Lower bounds from spin-reflection positivity for a C₁₁H₁₁ radical with one hexagon in the Pariser–Parr–Pople model

The molecule is C₁₁H₁₁, with the SMILES [CH2]C(=C)C=Cc1ccccc1. Its 11 carbons, numbered in that order, have one π orbital each, and the 11 bonds are 1–2–3, 4–5–…–11, 2–4 and 6–11. The Hamiltonian is H = −t Σ hᵢⱼ + U Σ nᵢ↑nᵢ↓ + Σ Vᵢⱼ(nᵢ − 1)(nⱼ − 1), where hᵢⱼ = Σσ (c†ᵢσ cⱼσ + h.c.) hops along a bond. Here t = 2.4 eV and U = 11.26 eV. The geometry is idealized as flat, with bonds of 1.4 Å, regular rings, radial bonds from the rings and 120° angles in the chains; 1–2–4–5, 2–4–5–6 and 4–5–6–11 are trans. The last sum has each pair of atoms once. At r Å apart, Vᵢⱼ is Ohno's form U/√(1 + (Ur/14.4)²) rounded to 0.01 eV, which at the shortest distances gives 7.59 eV at 1.40 Å, 5.25 eV at 2.425 Å and 4.68 eV at 2.80 Å.

E(M) is the lowest energy of this finite lattice model with 11 π electrons and Sᶻ = M, that is, with total spin at least M. We certify these energies and the spin gap.

Bounds are rounded outwards (lower ones down, upper ones up), unless marked ≈. Differences and percentages come from the printed numbers, and errors marked < are rounded up.

Atoms 1, 3, 4, 6, 8 and 10 form one sublattice, against five in the other, and we start from half the difference, M = 1/2. Exchange particles and holes for the down spins, with a sign on one sublattice. A state becomes a 462×462 matrix W, indexed by the occupations a of six up electrons and b of six down holes. H acts as L(W) = TW + WT + D∘W, where T is the spinless hopping, ∘ multiplies entries, and D(a, b) = ½Σᵢⱼ Vᵢⱼ(aᵢ − bᵢ)(aⱼ − bⱼ) with Vᵢᵢ = 11.26 eV. Moving one electron from atom 1 to 2 costs D = 11.26 − 7.59 = 3.67 eV. The matrix V has no eigenvalue below 1.76 eV, so the cross term −a·Vb is minus a Gram matrix.

Replacing a Hermitian W by |W| can't raise that term and changes no other, so some lowest state has W₀ ⪰ 0 (Lieb). If W ≻ 0 and L(W) ⪰ eW, then E(1/2) tr(W₀W) = tr(W₀L(W)) ≥ e tr(W₀W). This matrix form of Barta's bound needs only 462×462 factorizations for 213,444 amplitudes. The Hückel levels are ±5.199, ±4.379, ±3.102, ±2.400, ±1.329 and 0 eV. W = 1 has L(W) = 2T, so the lowest six give e ≈ 2×(−16.409) = −32.818 eV. The best determinant found gives −22.27463 eV and a converged Lanczos vector −23.66993 eV. Errors below are measured from the latter, as shares of the correlation energy between the two, 1.39530 eV.

The matrix exp(−βT) is a projected spin-density-wave state, and multiplying its entries by exp(−gD), a Jastrow factor, keeps it positive (β and g are in 1/eV). With tr W² = 1 and δ = 10⁻⁷ added to the diagonal, the largest e and the Rayleigh quotient bracket E(1/2) (a dash is below −100):

β | g = 0 | g = 0.02 | g = 0.05 | g = 0.07 | g = 0.1
0.3 | [−31.6, −21.0] | [−26.0, −20.7] | [−25.4, −20.1] | [−25.6, −19.6] | [−26.1, −18.7]
0.5 | [–, −22.3] | [−71, −22.5] | [−27.1, −22.6] | [−24.50, −22.5] | [−25.0, −22.0]
0.7 | [–, −22.2] | [–, −22.77] | [−40, −23.15] | [−26.2, −23.21] | [−24.9, −23.04]
1.5 | [–, −21.9] | [–, −22.6] | [−72, −23.25] | [−57, −23.46] | [−43, −23.52]
3 | [–, −21.8] | [–, −22.5] | [–, −23.19] | [–, −23.42] | [–, −23.51]
10 | [–, −21.8] | [–, −22.5] | [–, −23.18] | [–, −23.41] | [–, −23.50]

The best lower bound here, at β = 0.5 and g = 0.07, errs by 59%, and the best upper bound, at β = 1.5 and g = 0.1, by 11%. The latter state's own lower bound is worse than that of W = 1. Lanczos vectors grown from W = 1 needn't be positive, so δ is tuned for their lower bounds.

steps | least eigenvalue of W | δ | E(1/2) ≥ | error | E(1/2) ≤ | error
4 | −0.04 | 0.1 | −27.61 | 282% | −18.802 | 349%
8 | −0.01 | 0.1 | −24.95 | 92% | −23.026 | 46%
12 | −0.01 | 0.1 | −27.73 | 291% | −23.604 | 4.7%
16 | −0.01 | 0.3 | −28.53 | 348% | −23.6644 | 0.40%
24 | −8×10⁻⁵ | 0.001 | −24.74 | 77% | −23.66988 | 0.0036%
32 | −7×10⁻⁶ | 10⁻⁴ | −23.84 | 12% | −23.66993 | <0.0008%

After 95 Lanczos steps, W's eigenvalues begin 0.934, 0.188, 0.170, 0.108 and 0.106, and 18 of the 462 are below 10⁻⁷. With δ = 10⁻⁹ it proves −23.66994 ≤ E(1/2) ≤ −23.66993 eV, in 2.8 s. Other sectors go the same way.

M | size of W | free electrons | E(M) ≥ | E(M) ≤ | E(M) − E(M − 1)
1/2 | 462 | −32.818 | −23.6700 | −23.6699 | –
3/2 | 330 | −30.160 | −21.6109 | −21.6108 | [2.0590, 2.0592]
5/2 | 165 | −25.360 | −17.9350 | −17.9349 | [3.6758, 3.6760]
7/2 | 55 | −19.156 | −13.1060 | −13.1059 | [4.8289, 4.8291]
9/2 | 11 | −10.398 | −6.9134 | −6.9133 | [6.1925, 6.1927]
11/2 | 1 | 0.000 | 0.0000 | 0.0000 | [6.9133, 6.9134]

So the ground state is a doublet, and the lowest state of higher spin is 2.0590 to 2.0592 eV above it, against 2.658 eV for free electrons.